Building the Kantorovich potential of five electrons on 10 sites of a triangular lattice

A finite lattice model has five electrons, at most one per site. Along two unit vectors at 60°, the sites are A (1,0), B (2,0), C (3,0), D (0,1), E (1,1), F (2,1), G (3,1), H (1,2), J (3,2), K (1,3):

   A B C
  D E F G
     H   J
      K

The softened Coulomb pair energy 300/√(r² + 9) is rounded to w = 95, 87, 83, 75, 71, 65, 64 at squared distances r² = 1, 3, 4, 7, 9, 12, 13. The mean occupations are ρ = A 0.2, B 0.4, C 0.6, D 0.2, E 0.4, F 0.8, G 0.8, H 0.4, J 0.8, K 0.4. A plan is a mixture of configurations (lists of occupied sites) with these means, and V is the least mean repulsion of any plan. No quantum state with these occupations has less.

The pair energies are
   B  C  D  E  F  G  H  J  K
A 95 83 95 95 87 75 83 65 71
B    95 87 95 95 87 87 75 75
C       75 87 95 95 83 83 75
D          95 83 71 87 64 75
E             95 83 95 75 83
F                95 95 87 87
G                   87 95 83
H                      83 95
J                         87

Given any potential u on the sites, call a configuration's repulsion minus its sum of u its net energy. If c is the lowest of the 252 net energies, averaging gives V ≥ c + Σ u_i ρ_i. Start from u = 0. The lowest configuration is ACDJK, so V ≥ c = 83 + 95 + 65 + 71 + 75 + 83 + 75 + 64 + 75 + 87 = 773.

If every lowest configuration has at most k electrons in a set S, but ρ(S) > k, raising u on S by δ gains δ(ρ(S) − k), until a fuller configuration ties. Each step scans many sets for an S with a large gain. It lists the configurations that are lowest, then one that ties with them soonest and its present net energy.
1. S = CEFGHJ has ρ = 3.8 but gets 2 from ACDJK. CDEGJ has 4 there, at 823, so δ = 50/2 = 25. Now u = (0, 0, 25, 0, 25, 25, 25, 25, 25, 0), c = 723, V ≥ 818.
2. S = BFGHK has ρ = 2.8 but gets at most 2 from ACDJK, CDEGJ, CDGHJ. DFGHJ has 3 there, at 847 − 25 − 25 − 25 − 25 = 747, so δ = 24. Now u = (0, 24, 25, 0, 25, 49, 49, 49, 25, 24), c = 675, V ≥ 837.2.
3. S = BCEF has ρ = 2.2 but gets 1 from CDGHJ, DFGHJ. CDFGK has 2 there, at 834 − 25 − 49 − 49 − 24 = 687, so δ = 12. Now u = (0, 36, 37, 0, 37, 61, 49, 49, 25, 24), c = 663, V ≥ 851.6.
4. S = ACEFGJ has ρ = 3.6 but gets 3 from CDFGK, CDFHJ, CDGHJ, DFGHJ. AFGHJ has 4 there, at 852 − 61 − 49 − 49 − 25 = 668, so δ = 5. Now u = (5, 36, 42, 0, 42, 66, 54, 49, 30, 24), c = 648, V ≥ 854.6.
5. S = B has ρ = 0.4 but gets none from AFGHJ, CDFGK, CDFHJ, CDGHJ, DFGHJ. BEGHJ has 1 there, at 862 − 36 − 42 − 54 − 49 − 30 = 651, so δ = 3. Now u = (5, 39, 42, 0, 42, 66, 54, 49, 30, 24), c = 648, V ≥ 855.8.
6. S = ABC has ρ = 1.2 but gets at most 1 from AFGHJ, BEGHJ, BFGHJ, CDFGK, CDFHJ, CDGHJ, DFGHJ. ACFHJ has 2 there, at 844 − 5 − 42 − 66 − 49 − 30 = 652, so δ = 4. Now u = (9, 43, 46, 0, 42, 66, 54, 49, 30, 24), c = 644, V ≥ 856.6.
7. S = EFJK has ρ = 2.4 but gets at most 2 from ACFHJ, ACGHJ, AFGHJ, BCFHJ, BEGHJ, BFGHJ, CDFGK, CDFHJ, CDGHJ. ACFJK has 3 there, at 820 − 9 − 46 − 66 − 30 − 24 = 645, so δ = 1. Now u = (9, 43, 46, 0, 43, 67, 54, 49, 31, 25), c = 642, V ≥ 857.
8. S = ABCDEFGJ has ρ = 4.2 but gets 4 from ACFHJ, ACFJK, AFGHJ, BCEJK, BCFHJ, BCFJK, BEGHJ, BEGJK, BFGHJ, CDFGK, CDFHJ, CDFJK, CEFHJ, CEFJK. BDFGJ has 5 there, at 839 − 43 − 67 − 54 − 31 = 644, so δ = 2. Now u = (11, 45, 48, 2, 45, 69, 56, 49, 33, 25), c = 634, V ≥ 857.4.
9. S = CGJ has ρ = 2.2 but gets 2 from 16 configurations. ACGHJ has 3 there, at 832 − 11 − 48 − 56 − 49 − 33 = 635, so δ = 1. Now u = (11, 45, 49, 2, 45, 69, 57, 49, 34, 25), c = 632, V ≥ 857.6.

The lowest configurations can now be mixed into ρ, and such a plan attains the bound:
probability | configuration | repulsion | sum of u
0.2 | ACGHJ | 83 + 75 + 83 + 65 + 95 + 83 + 83 + 87 + 95 + 83 = 832 | 200
0.2 | BEFGJ | 95 + 95 + 87 + 75 + 95 + 83 + 75 + 95 + 87 + 95 = 882 | 250
0.2 | BFGHJ | 95 + 87 + 87 + 75 + 95 + 95 + 87 + 87 + 95 + 83 = 886 | 254
0.2 | CDFGK | 75 + 95 + 95 + 75 + 83 + 71 + 75 + 95 + 87 + 83 = 834 | 202
0.2 | CEFJK | 87 + 95 + 83 + 75 + 95 + 75 + 83 + 87 + 87 + 87 = 854 | 222
Hence V = 0.2·832 + 0.2·882 + 0.2·886 + 0.2·834 + 0.2·854 = 857.6, which is 96.36 below the mean field, Σ_{i<j} w_ij ρ_i ρ_j = 953.96. Relative to that 96.36, the gap was 88% initially, 21% after step 2, 1.9% after step 5, 0.62% after step 7 and 0.21% after step 8.